Lower bounds from smaller clusters, for a biexciton with hole masses 10 and 1 and electron masses 10 and 1.5 in a plane

Four point charges move in a continuous plane, with H = Σ pᵢ²/2mᵢ + Σᵢ<ⱼ qᵢqⱼ/rᵢⱼ and ħ = 1. Particles 1 to 4 have charges +1, −1, −1, +1 and masses 10, 10, 1.5, 1. E is the bottom of the spectrum, at zero total momentum. Labels such as 12 name groups of particles. Bound E by splitting H.

Bounds are rounded outwards (lower ones down, upper ones up). Gaps, and percentages of them, come from the printed numbers.

If H is split into pieces, E is at least the sum of their ground energies. An attraction −g/r with kinetic energy νk²/2, where the momentum k is conjugate to the separation, has the ground energy −2g²/ν. An isolated pair has ν = 1/mᵢ + 1/mⱼ:
attracting pairs | g | ν | energy alone
12 | 1 | 0.2 | −10
13 | 1 | 23/30 | −60/23
24 | 1 | 1.1 | −20/11
34 | 1 | 5/3 | −1.2

Drop the repulsions (14, 23) and divide each particle's kinetic energy equally among its attractions. Rounded down, the pairs get ν₁₂ = 0.1; ν₁₃ = 0.3833; ν₂₄ = 0.55; ν₃₄ = 5/6, so E ≥ −2[1/0.1 + 1/0.3833 + 1/0.55 + 1/(5/6)] ≥ −31.255. Better, particle 1 gives all to 12; 2 gives all to 12; 3 gives 0.83 to 13 and 0.17 to 34; 4 gives 0.56 to 24 and 0.44 to 34. Then ν₁₂ = 0.2; ν₁₃ = ν₃₄ = 0.5533; ν₂₄ = 0.56, and E ≥ −2[1/0.2 + 2 × 1/0.5533 + 1/0.56] ≥ −20.801.

At zero total momentum p₁ can be eliminated, and any combination Σcₙpₙ with cⱼ − cᵢ = 1 (and c₁ = 0) is conjugate to the separation of i and j. A semidefinite program picks
k₁₂ = p₂ + 0.403p₃ + 0.563p₄, ν₁₂ = 0.1978
k₁₃ = 0.044p₂ + p₃ + 0.254p₄, ν₁₃ = 0.598
k₂₄ = −0.033p₂ + 0.144p₃ + 0.967p₄, ν₂₄ = 0.722
k₃₄ = 0.009p₂ − 0.38p₃ + 0.62p₄, ν₃₄ = 0.838
To three decimals, Σνk² is 0.2p₂² + 0.766p₃² + 1.099p₄² + 0.199p₂·p₃ + 0.199p₂·p₄ + 0.2p₃·p₄, and twice the kinetic energy is 0.2p₂² + 0.767p₃² + 1.1p₄² + 0.2p₂·p₃ + 0.2p₂·p₄ + 0.2p₃·p₄. Unrounded, the latter minus the former is positive semidefinite. So E ≥ −2[1/0.1978 + 1/0.598 + 1/0.722 + 1/0.838] ≥ −18.613.

A triple can also keep part of a repulsion. Each takes a positive part of the kinetic form, which fixes its three ν (rounded here, with their shares of the isolated values; the rest of each is spent in triples that lack that pair). Its energy is at least inf (hφ)/φ for its Hamiltonian h and any φ > 0 (Barta). Here log φ is a polynomial of 255 terms in compactified distances, and Bernstein expansions verify the infimum. With optimized shares:
123: potential −0.51/r₁₂ − 0.95/r₁₃ + 0.95/r₂₃, with ν₁₂ = 0.1019 (51%), ν₁₃ = 0.3880 (51%), ν₂₃ = 0.2707 (35%). Its pair 12 alone would have −5.105, and the triple is above −5.1571.
124: potential −0.49/r₁₂ − 0.94/r₂₄ + 0.95/r₁₄, with ν₁₂ = 0.09809 (49%), ν₂₄ = 0.38502 (35%), ν₁₄ = 0.25786 (23%). Its pair 12 alone would have −4.896, and the triple is above −4.9345.
134: potential −0.05/r₁₃ − 0.44/r₃₄ + 0.05/r₁₄, with ν₁₃ = 0.1658 (22%), ν₃₄ = 0.6988 (42%), ν₁₄ = 0.2093 (19%). Its pair 34 alone would have −0.5541, and the triple is above −0.5638.
234: potential −0.06/r₂₄ − 0.56/r₃₄ + 0.05/r₂₃, with ν₂₄ = 0.3732 (34%), ν₃₄ = 0.9018 (54%), ν₂₃ = 0.1242 (16%). Its pair 34 alone would have −0.6955, and the triple is above −0.7154.
So E ≥ −5.1571 − 4.9345 − 0.5638 − 0.7154 ≥ −11.371.

From above, the separately calculated fragments 12 + 34 give E ≤ −11.200, which 200 correlated Gaussians don't improve. Relative to that energy:
pieces | E ≥ | gap | seconds
pairs, equal shares | −31.255 | 179% | –
pairs, tuned shares | −20.801 | 86% | –
pairs, mixed momenta | −18.613 | 66% | 0.03
triples | −11.371 | 1.5% | 160
Thus −11.371 ≤ E ≤ −11.200, from the row for triples. Triples close 98% of the gap that pairs leave.

The rest is uncertified. The triples' own trial energies add up to −11.282, so up to about 52% of their gap comes from bounding them, and the rest from the splitting. With the repulsions dropped, the best triples would give about −18.2. The last column is the loss, relative to |E|, of the best splitting without that triple and its copies.
triple | loss without it
123 | 18%
124 | 13%
134 | under 0.5%
234 | under 0.5%